Bounds on the magnetization of the Hubbard model on a chain with hexagons and five sites per cell at n = 4/5

Spin-½ electrons move on an infinite one-dimensional lattice with sites A, B, C, D and E in each cell. Each cell's bonds, with the far end's cell offset in brackets, are of four types:
  α: A–D, C–E
  β: B–E, A–B(1)
  γ: C–D
  δ: B–B(1)
Coordination numbers are 2 for A, C, D and E, and 4 for B.

  H = −Σ_bonds t T_ij + Σ_sites U d_i,

with T_ij = Σ_σ (c†_iσ c_jσ + h.c.), n_i = n_i↑ + n_i↓ and d_i = n_i↑ n_i↓. Here t = 1 and U = 16. There are n = 4/5 electrons per site, or 4 per cell. Let m be twice the total Sᶻ per site, and e(m) the lowest energy per site at that m. How large can m be in a ground state, with and without a field term −b m?

Bounds are rounded outwards (lower ones down, upper ones up), and the lines' intercepts down. Percentages come from the printed numbers, and the percentage of saturation is rounded up.

Lower bounds come from Anderson's argument. In a symmetry-averaged state equivalent terms have equal means, so one cell of H − μ Σ n_i − 2bSᶻ has the same mean as any cluster operator h with the same total coefficient for each type of term. That mean is at least the lowest level of h over all particle numbers, or the sum of these if several clusters share h. The equivalent sites are A ~ E and C ~ D. The coefficients are optimized on the sites A0 C0 D0 B1 (I) and A0 B0 D0 B1 (II), and then on A0 B0 C0 D0 E0 B1 E1, there with T_ij and S_i·S_j allowed on further pairs (S_i the spin at i), in 4 s a point. Sites are named by position, so B1 is site B of cell 1. Upper bounds are from matrix-product states of bond dimension up to 56. The gap between the two is given relative to the energy 0.558 that the lowest trial state gains over uncorrelated sites, filled at random so as to minimize just the on-site terms. These have energy 0.

At m = 1/5, with sites numbered from 1 as listed, the coefficients on four sites, at μ = 1.74 and b = 0.11, round to
  h on I = −1.13 T_13 − 0.42 T_14 − T_23 + 12.62 d_1 + 1.54 d_4 + 9.05 d_2 + 16.94 d_3 − 1.19 n_1 − 0.19 n_4 − 0.83 n_2 − 1.85 n_3 − 0.11 Sᶻ_1 + 0.06 Sᶻ_4 − 0.09 Sᶻ_2 − 0.35 Sᶻ_3.
  h on II = −0.87 T_13 − 1.58 T_14 − T_24 + 19.38 d_1 + 3.08 d_2 + 11.38 d_4 + 6.01 d_3 − 2.29 n_1 − 0.5 n_2 − 1.05 n_4 − 0.8 n_3 − 0.33 Sᶻ_1 − 0.04 Sᶻ_2 − 0.24 Sᶻ_4.
With 0, 1, 2, … electrons the lowest levels are about 0.00, −3.15, −4.41, −4.741, −4.737, −3.26, 4.96, 16.33, 32.03 on I; 0.00, −3.79, −5.35, −5.982, −5.91, −2.94, 2.31, 12.91, 30.57 on II. The proved minima give e ≥ [−4.7414 − 5.9816 + 1.74 × 4 + 0.11]/5 ≥ −0.731.

At m = 2/3, the coefficients on four sites, at μ = 1.46 and b = 0.44, round to
  h on I = −0.35 T_13 − 0.08 T_14 − T_23 + 2.7 d_1 + 0.29 d_4 + 7.63 d_2 + 9.48 d_3 − 0.34 n_1 − 0.04 n_4 − 0.77 n_2 − 1.1 n_3 − 0.12 Sᶻ_1 − 0.01 Sᶻ_4 − 0.43 Sᶻ_2 − 0.57 Sᶻ_3.
  h on II = −1.65 T_13 − 1.92 T_14 − T_24 + 29.3 d_1 + 3 d_2 + 12.71 d_4 + 14.89 d_3 − 2.58 n_1 − 0.16 n_2 − 1.26 n_4 − 1.05 n_3 − 1.64 Sᶻ_1 − 0.42 Sᶻ_2 − 0.45 Sᶻ_4 − 0.76 Sᶻ_3.
The levels are about 0.00, −2.25, −2.76, −2.830, −2.827, −2.56, −0.16, 6.44, 15.60 on I; 0.00, −5.18, −6.97, −7.407, −7.19, −3.81, 7.80, 21.84, 49.80 on II. The proved minima give e ≥ [−2.8296 − 7.4067 + 1.46 × 4 + 0.44 × 10/3]/5 ≥ −0.586.

The table's other lower bounds, including all those on 7 sites, come from separate certificates that are not shown. Unless stated otherwise, what follows uses the better lower bound in each row. Full polarization is m = 4/5. Each certificate holds at every m, as a line of slope b below e(m).
m | lower bound, 4 sites | lower bound, 7 sites | upper bound | gap | the better bound's line
0 | −0.742 | −0.622 | −0.558 | 11% | −0.622
1/5 | −0.731 | −0.620 | −0.545 | 13% | −0.627 + 0.034m
2/5 | −0.687 | −0.586 | −0.521 | 12% | −0.676 + 0.224m
8/15 | −0.641 | −0.554 | −0.486 | 12% | −0.687 + 0.248m
3/5 | −0.614 | −0.536 | −0.468 | 12% | −0.717 + 0.301m
2/3 | −0.586 | −0.514 | −0.450 | 11% | −0.752 + 0.356m
4/5 | −0.525 | −0.453 | −0.414 | 7.0% | –
At full polarization any large enough b will do, so no line is listed.

Without a field, no line may lie above a trial energy at the ground state's m. Here the state with m = 0 reaches −0.558, so m ≤ (−0.558 + 0.687)/0.248 ≤ 0.53. That is 67% of saturation at most. By convexity and spin reversal e(0) is the minimum, so full polarization costs at least −0.453 + 0.558 = 0.105 and at most −0.414 + 0.622 = 0.208 per site. To beat the state with m = 2/5, saturation needs b ≥ (−0.453 + 0.521)/0.4 ≥ 0.170.

In a field, m minimizes e − bm. A line a + sm and a trial value Φ of e − bm then require a + (s − b)m ≤ Φ.
  At b = 0.08 the state with m = 1/5 reaches −0.561, so m ≤ (−0.561 + 0.752)/(0.356 − 0.08) ≤ 0.70.
  At b = 0.28 the state with m = 4/5 reaches −0.638, so m ≥ (−0.638 + 0.622)/(0 − 0.28) ≥ 0.05.
  At b = 0.14 or 0.22 the table's lines give no useful limit on m.

Convexity also brackets the field that holds a given m between chords (lower limits under 0.01 are left out):
  m = 1/5: b ≤ (−0.414 + 0.620)/0.6 ≤ 0.35
  m = 2/5: b ≤ (−0.414 + 0.586)/0.4 ≤ 0.43
  m = 8/15: b ≤ (−0.414 + 0.554)/(4/15) ≤ 0.53
  m = 3/5: b ≥ (−0.536 + 0.558)/0.6 ≥ 0.03 and b ≤ (−0.414 + 0.536)/0.2 ≤ 0.61
  m = 2/3: b ≥ (−0.514 + 0.545)/(7/15) ≥ 0.06 and b ≤ (−0.414 + 0.514)/(2/15) ≤ 0.75